A local energy with a node for a quartic single well

(a) A particle on the line has H = −d²/dx² + V with V = 2x⁴ + x³ − x/2 (ħ²/2m = 1). E₀ < E₁ < … are its levels. Bound the excited level E₁.
(b) As in (a), with V = 2x⁴ + x³ − 2x.
(c) As in (a), with V = 2x⁴ + x³ − 4x.

Bounds are rounded outwards (lower ones down, upper ones up). Gaps and percentages come from the rounded numbers as printed.

(a) Let ξ = P exp(−∫W dx) have one node. States that vanish at ξ's node form a subspace of codimension one, on which Barta's argument works on each side, so E₁ ≥ inf U with U = Hξ/ξ = V + W′ − W² + (2WP′ − P″)/P. W is chosen to cancel the pole, and primes mean d/dx.

Take P = x + 1/30 and W = 5x/3 + 1/18. Then
  2WP′ − P″ = 10x/3 + 1/9 = (10/3)(x + 1/30)
  V + W′ − W² = 2x⁴ + x³ − 25x²/9 − 37x/54 + 539/324
  U = 2x⁴ + x³ − 25x²/9 − 37x/54 + 1619/324
  U − 23/6 = 2x⁴ + x³ − 25x²/9 − 37x/54 + 377/324 = 2(x² + x/4 − 3/4)² + (7/72)(x + 1/3)² + 1/36 ≥ 0
so E₁ ≥ 23/6 > 3.83.

Upper bound. The eigenvalues of H on any two-dimensional subspace, its Ritz values, lie above E₀ and E₁ in turn. Take φ = e^(−(x + 1/8)²) and the orthogonal χ = (x + 1/8)φ. Matrix elements are taken as (g, Hh) = ∫(g′h′ + Vgh). Averaging over the normalized φ², x is Gaussian with mean −1/8 and variance 1/4, so ⟨x⟩ = −1/8, ⟨x²⟩ = 17/64, ⟨x³⟩ = −49/512, ⟨x⁴⟩ = 865/4096, ⟨x⁵⟩ = −4001/32768 and ⟨x⁶⟩ = 73201/262144. Then
  (φ, Hφ) = ⟨2x⁴ + x³ + 4x² + x/2 + 1/16⟩ = 865/2048 − 49/512 + 17/16 − 1/16 + 1/16 = 2845/2048
  (φ, Hχ) = ⟨2x⁵ + 5x⁴/4 + 33x³/8 + x² − 15x/8 − 31/128⟩ = −4001/16384 + 4325/16384 − 1617/4096 + 17/64 + 15/64 − 31/128 = −15/128
  (χ, Hχ) = ⟨2x⁶ + 3x⁵/2 + 137x⁴/32 + 97x³/64 − 15x²/4 − 125x/128 + 961/1024⟩ = 73201/131072 − 12003/65536 + 118505/131072 − 4753/32768 − 255/256 + 125/1024 + 961/1024 = 9821/8192
  ‖χ‖² = ⟨x² + x/4 + 1/64⟩ = 17/64 − 1/32 + 1/64 = 1/4
The Ritz values solve (E − 2845/2048)(E − 9821/2048) = 225/4096, so E₀ ≤ 6333/2048 − √((109/64)² + 225/4096) < 1.38 and E₁ ≤ 6333/2048 + √((109/64)² + 225/4096) < 4.82.

So 3.83 ≤ E₁ ≤ 4.82, a gap of 29% of the spacing E₁ − E₀ (3.39). Numerically (uncertified) E₁ ≈ 4.711. On the same scale the lower bound misses it by 26%, and the upper by 3.2%.

(b) Take P = x − 1/8 and W = 2x − 1/4. Then
  2WP′ − P″ = 4x − 1/2 = 4(x − 1/8)
  V + W′ − W² = 2x⁴ + x³ − 4x² − x + 31/16
  U = 2x⁴ + x³ − 4x² − x + 95/16
  U − 11/3 = 2x⁴ + x³ − 4x² − x + 109/48 = 2(x² + x/4 − 21/20)² + (3/40)(x + 1/3)² + 23/400 ≥ 0
so E₁ ≥ 11/3 > 3.66.

Take P = x − 1/8 and W = x²/4 + 2x − 65/256. Then
  2WP′ − P″ = x²/2 + 4x − 65/128 = (x/2 + 65/16)(x − 1/8)
  V + W′ − W² = 31x⁴/16 − 1983x²/512 − 31x/64 + 126847/65536
  U = 31x⁴/16 − 1983x²/512 + x/64 + 393087/65536
  U − 4 = (31/16)(x² − 1)² + (1/512)(x + 4)² + 1919/65536 ≥ 0
so E₁ ≥ 4.

Upper bound. Take φ = e^(−9x²/8) and the orthogonal χ = xφ. Averaging over the normalized φ², x is Gaussian with mean 0 and variance 2/9, so ⟨x⟩ = 0, ⟨x²⟩ = 2/9, ⟨x³⟩ = 0, ⟨x⁴⟩ = 4/27, ⟨x⁵⟩ = 0 and ⟨x⁶⟩ = 40/243. Then
  (φ, Hφ) = ⟨2x⁴ + x³ + 81x²/16 − 2x⟩ = 8/27 + 9/8 = 307/216
  (φ, Hχ) = ⟨2x⁵ + x⁴ + 81x³/16 − 2x² − 9x/4⟩ = 4/27 − 4/9 = −8/27
  (χ, Hχ) = ⟨2x⁶ + x⁵ + 81x⁴/16 − 2x³ − 9x²/2 + 1⟩ = 80/243 + 3/4 − 1 + 1 = 1049/972
  ‖χ‖² = ⟨x²⟩ = 2/9
The Ritz values solve (E − 307/216)(E − 1049/216) = 32/81, so E₀ ≤ 113/36 − √((371/216)² + 32/81) < 1.31 and E₁ ≤ 113/36 + √((371/216)² + 32/81) < 4.97.

So 4.00 ≤ E₁ ≤ 4.97, a gap of 27% of the spacing E₁ − E₀ (3.66). Numerically (uncertified) E₁ ≈ 4.859. On the same scale the lower bounds 3.66 and 4.00 miss it by 33% and 23%, and the upper by 3.0%.

(c) Take P = x − 1/3 and W = 2x − 2/3. Then
  2WP′ − P″ = 4x − 4/3 = 4(x − 1/3)
  V + W′ − W² = 2x⁴ + x³ − 4x² − 4x/3 + 14/9
  U = 2x⁴ + x³ − 4x² − 4x/3 + 50/9
  U − 3 = 2x⁴ + x³ − 4x² − 4x/3 + 23/9 = 2(x² + x/4 − 11/10)² + (11/40)(x − 14/33)² + 71/825 ≥ 0
so E₁ ≥ 3.

Take P = x − 1/3 and W = 2x²/3 + 5x/3 − 17/27. Then
  2WP′ − P″ = 4x²/3 + 10x/3 − 34/27 = (4x/3 + 34/9)(x − 1/3)
  V + W′ − W² = 14x⁴/9 − 11x³/9 − 157x²/81 − 46x/81 + 926/729
  U = 14x⁴/9 − 11x³/9 − 157x²/81 + 62x/81 + 3680/729
  U − 33/8 = (x − 13/12)²[(14/9)(x + 29/42)² + 1/42] + (1/8)(x − 7/18)² + 5/864 ≥ 0
so E₁ ≥ 33/8 > 4.12.

Upper bound. Take φ = e^(−5(x − 1/4)²/4) and the orthogonal χ = (x − 1/4)φ. Averaging over the normalized φ², x is Gaussian with mean 1/4 and variance 1/5, so ⟨x⟩ = 1/4, ⟨x²⟩ = 21/80, ⟨x³⟩ = 53/320, ⟨x⁴⟩ = 1273/6400, ⟨x⁵⟩ = 933/5120 and ⟨x⁶⟩ = 25033/102400. Then
  (φ, Hφ) = ⟨2x⁴ + x³ + 25x²/4 − 57x/8 + 25/64⟩ = 1273/3200 + 53/320 + 105/64 − 57/32 + 25/64 = 2603/3200
  (φ, Hχ) = ⟨2x⁵ + x⁴/2 + 6x³ − 139x²/16 − 21x/64 + 135/256⟩ = 933/2560 + 1273/12800 + 159/160 − 2919/1280 − 21/256 + 135/256 = −151/400
  (χ, Hχ) = ⟨2x⁶ + 47x⁴/8 − 163x³/16 − 21x²/32 + 119x/64 + 729/1024⟩ = 25033/51200 + 59831/51200 − 8639/5120 − 441/2560 + 119/256 + 729/1024 = 3119/3200
  ‖χ‖² = ⟨x² − x/2 + 1/16⟩ = 21/80 − 1/8 + 1/16 = 1/5
The Ritz values solve (E − 2603/3200)(E − 3119/640) = 22801/32000, so E₀ ≤ 9099/3200 − √((203/100)² + 22801/32000) < 0.65 and E₁ ≤ 9099/3200 + √((203/100)² + 22801/32000) < 5.05.

So 4.12 ≤ E₁ ≤ 5.05, a gap of 21% of the spacing E₁ − E₀ (4.34). Numerically (uncertified) E₁ ≈ 4.892. On the same scale the lower bounds 3.00 and 4.12 miss it by 44% and 18%, and the upper by 3.6%.